Symmetry sectors of spinless fermions on a square pyramid

The bonds ⟨ij⟩ are 1–2, 1–4, 1–5, 2–3, 2–5, 3–4, 3–5, 4–5. N fermions have H = Σ [V nᵢnⱼ − t(cᵢ†cⱼ + cⱼ†cᵢ)]. Enclose the lowest eigenvalue E₀, and find its symmetry, for
  (a) N = 2; t = −1; V = 6
  (b) N = 2; t = 3; V = 2
  (c) N = 2; t = 3 on 1–2, 1–4, 2–3, 3–4 and −1 elsewhere; V = 6 on 1–2, 1–4, 2–3, 3–4 and −1 elsewhere
  (d) N = 2; t = 1; V = 2 on 1–2, 1–4, 2–3, 3–4 and 3 elsewhere

Bounds are rounded outwards (lower ones down, upper ones up), and the distance from E₀ to the levels of any other sector is rounded down.

(a) Label each site by its occupation, and order the creation operators by site. A symmetry relabels them, and reordering gives a sign. Split the 10 states by their signs under the site swap (1 2)(3 4) and the site swap (1 3)(2 4). In a sector, the amplitudes of a few configurations fix the rest, and each row below gives Hψ at one of them.

Sector (+ +), on 10001: one level, 8.

Sector (+ −), on 10100, 10010, 10001: [[0, 2, 2], [2, 6, 2], [1, 1, 6]]. Its characteristic polynomial is x³ − 12x² + 28x + 28. At x = −0.75 − u, it is −(u³ + 14.25u² + 47.6875u + 0.171…), which has no zero for u ≥ 0, and at x = −0.74 it has the other sign, about 0.30. So the lowest root lies between −0.75 and −0.74.

Sector (− +), on 11000, 10010, 10001: [[6, 0, 2], [0, 6, 2], [1, 1, 4]]. Each diagonal entry, less the sizes of the rest of its row, gives the start of a Gershgorin disc: 4, 4, 2. So no level is below 2.

Sector (− −), on 11000, 10100, 10001: [[6, 2, 2], [2, 0, 2], [1, 1, 6]]. Its polynomial is that of (+ −).

So −0.75 ≤ E₀ ≤ −0.74, in sectors (+ −) and (− −). Every level of the other sectors is at least 2.74 higher. A bound from the fully symmetric sector alone would have been false.

(b) Split the 10 states by their signs under the site swap (1 2)(3 4) and the site swap (1 3)(2 4).

Sector (+ +), on 10001: one level, −4.

Sector (+ −), on 10100, 10010, 10001: [[0, −6, −6], [−6, 2, −6], [−3, −3, 2]]. Its polynomial is x³ − 4x² − 68x + 324. At x = −8.5 − u, it is −(u³ + 29.5u² + 216.75u + 1.125), and at x = −8.49 it is about 1.04. So the lowest root lies between −8.5 and −8.49.

Sector (− +), on 11000, 10010, 10001: [[2, 0, −6], [0, 2, −6], [−3, −3, 8]]. Gershgorin's discs start at −4, −4, 2. So no level is below −4.

Sector (− −), on 11000, 10100, 10001: [[2, −6, −6], [−6, 0, −6], [−3, −3, 2]]. Its polynomial is that of (+ −).

So −8.5 ≤ E₀ ≤ −8.49, in sectors (+ −) and (− −). Every level of the other sectors is at least 4.49 higher. A bound from the fully symmetric sector alone would have been false.

(c) Split the 10 states by their signs under the site swap (1 2)(3 4) and the site swap (1 3)(2 4).

Sector (+ +), on 10001: one level, −7.

Sector (+ −), on 10100, 10010, 10001: [[0, −6, 2], [−6, 6, 2], [1, 1, −1]]. Its polynomial is x³ − 5x² − 46x = x(x² − 5x − 46). The lowest root is 5/2 − √209/2 ≈ −4.7284.

Sector (− +), on 11000, 10010, 10001: [[6, 0, 2], [0, 6, 2], [1, 1, 5]]. Gershgorin's discs start at 4, 4, 3. So no level is below 3.

Sector (− −), on 11000, 10100, 10001: [[6, −6, 2], [−6, 0, 2], [1, 1, −1]]. Its polynomial is that of (+ −).

So E₀ = −7, in sector (+ +). Every level of the other sectors is at least 2.27 higher.

(d) Split the 10 states by their signs under the site swap (1 2)(3 4) and the site swap (1 3)(2 4).

Sector (+ +), on 10001: one level, 1.

Sector (+ −), on 10100, 10010, 10001: [[0, −2, −2], [−2, 2, −2], [−1, −1, 3]]. Its polynomial is x³ − 5x² − 2x + 24 = (x − 4)(x − 3)(x + 2). The lowest root is −2.

Sector (− +), on 11000, 10010, 10001: [[2, 0, −2], [0, 2, −2], [−1, −1, 5]]. Gershgorin's discs start at 0, 0, 3. So no level is below 0.

Sector (− −), on 11000, 10100, 10001: [[2, −2, −2], [−2, 0, −2], [−1, −1, 3]]. Its polynomial is that of (+ −).

So E₀ = −2, in sectors (+ −) and (− −). Every level of the other sectors is at least 2.00 higher. A bound from the fully symmetric sector alone would have been false.